Stability against breakup of a negative biexciton with hole mass 3 and electron mass 1

Five point charges move in continuous three-dimensional space, with H = Σ pᵢ²/2mᵢ + Σᵢ<ⱼ qᵢqⱼ/rᵢⱼ and ħ = 1. Particles 1 to 5 have charges +1, +1, −1, −1, −1 and masses 3, 3, 1, 1, 1. E is the bottom of the spectrum, at zero total momentum. No exclusion principle is imposed, as if identical particles were bosons or all had different internal states. Labels such as 13 name groups of particles. Is there a bound state, and by how much?

All bounds are rounded outwards (lower ones down, upper ones up). Percentages come from the printed numbers and, except the first trial function's, are rounded down.

By the HVZ theorem the continuum starts at the lowest breakup into two fragments. A trial energy proves binding only against lower bounds on those. A fragment with no attraction counts as 0, and a pair with attraction −g/r and ν = 1/mᵢ + 1/mⱼ has −g²/(2ν). Triples are bounded below by a verified local energy (Barta) or by their pairs, and quadruples by a splitting into triples or by H₂'s clamped-nuclei curve. Upper bounds come from Gaussians or from their own breakups. Rounded outwards:
13, 14, 15, 23, 24, 25: g = 1, ν = 4/3, energy −0.375
123, 124, 125: [−0.40201, −0.40026], at least 6.7% below its pair 13
134, 135, 145, 234, 235, 245: [−0.39500, −0.39213], at least 4.5% below its pair 13
1234, 1235, 1245: [−0.85519, −0.78340]
1345, 2345: [−0.56336, −0.39213]

The breakups, up to symmetry, are:
fragments | their charges | energy
1234 + 5 | 0, −1 | [−0.85519, −0.78340]
134 + 25 | −1, 0 | [−0.77000, −0.76713]
123 + 45 | +1, −2 | [−0.40201, −0.40026]
1345 + 2 | −2, +1 | [−0.56336, −0.39213]
345 + 12 | −3, +2 | 0
The lowest is 1234 + 5.

A first trial function is exp(−Σ aᵢⱼrᵢⱼ²), with a₁₃ = a₁₄ = a₁₅ = a₂₃ = a₂₄ = a₂₅ = 0.043 and the rest zero. Its kinetic energy is (3/2)Σaν ≈ (3/2)(6 × 0.043 × 4/3) ≈ 0.516. Each ⟨1/r⟩ is √(8/(πΩ)), where Ω is the pair's resistance in a network of conductances aᵢⱼ: Ω₁₂ = 15.50, Ω₁₃ = Ω₁₄ = Ω₁₅ = Ω₂₃ = Ω₂₄ = Ω₂₅ = 15.50, Ω₃₄ = Ω₃₅ = Ω₄₅ = 23.26. The potential energy is 0.4053 − 6 × 0.4053 + 3 × 0.3309 ≈ −1.034. The total, about −0.518, is 39% short of −0.85519.

Sums of such Gaussians, symmetrized and with every aᵢⱼ locally optimized as a random search adds terms, under a growing cap on their widths, give in ball arithmetic the upper bounds U. Margins are relative, and rounded down.
Gaussians | U | margin below −0.85519 | below −0.78340 (no proof) | seconds
1 | −0.741 | −13.4% | −5.42% | 0.06
4 | −0.817 | −4.47% | 4.28% | 0.2
12 | −0.841 | −1.66% | 7.35% | 1.4
35 | −0.84557 | −1.13% | 7.93% | 3.7
100 | −0.84639 | −1.03% | 8.04% | 12
300 | −0.84648 | −1.02% | 8.05% | 64

The best U is 0.063 below the fragments' own upper bound, but two upper bounds prove nothing. Binding stays unproved until 1234 + 5 can be shown to lie above −0.84648. A separate splitting of H into triples gives E ≥ −1.3842, so the binding energy is at most 0.601.

In the last trial state (⟨1/r⟩ is rounded so as to raise the energy, and ⟨r⟩ is uncertified):
pairs | qᵢqⱼ | ⟨1/r⟩ | ⟨r⟩ | ⟨r⟩ of the pair alone
12 | +1 | 0.38599 | 3.21 | –
13, 14, 15, 23, 24, 25 | −1 | 0.49432 | 3.22 | 2.00
34, 35, 45 | +1 | 0.29567 | 4.43 | –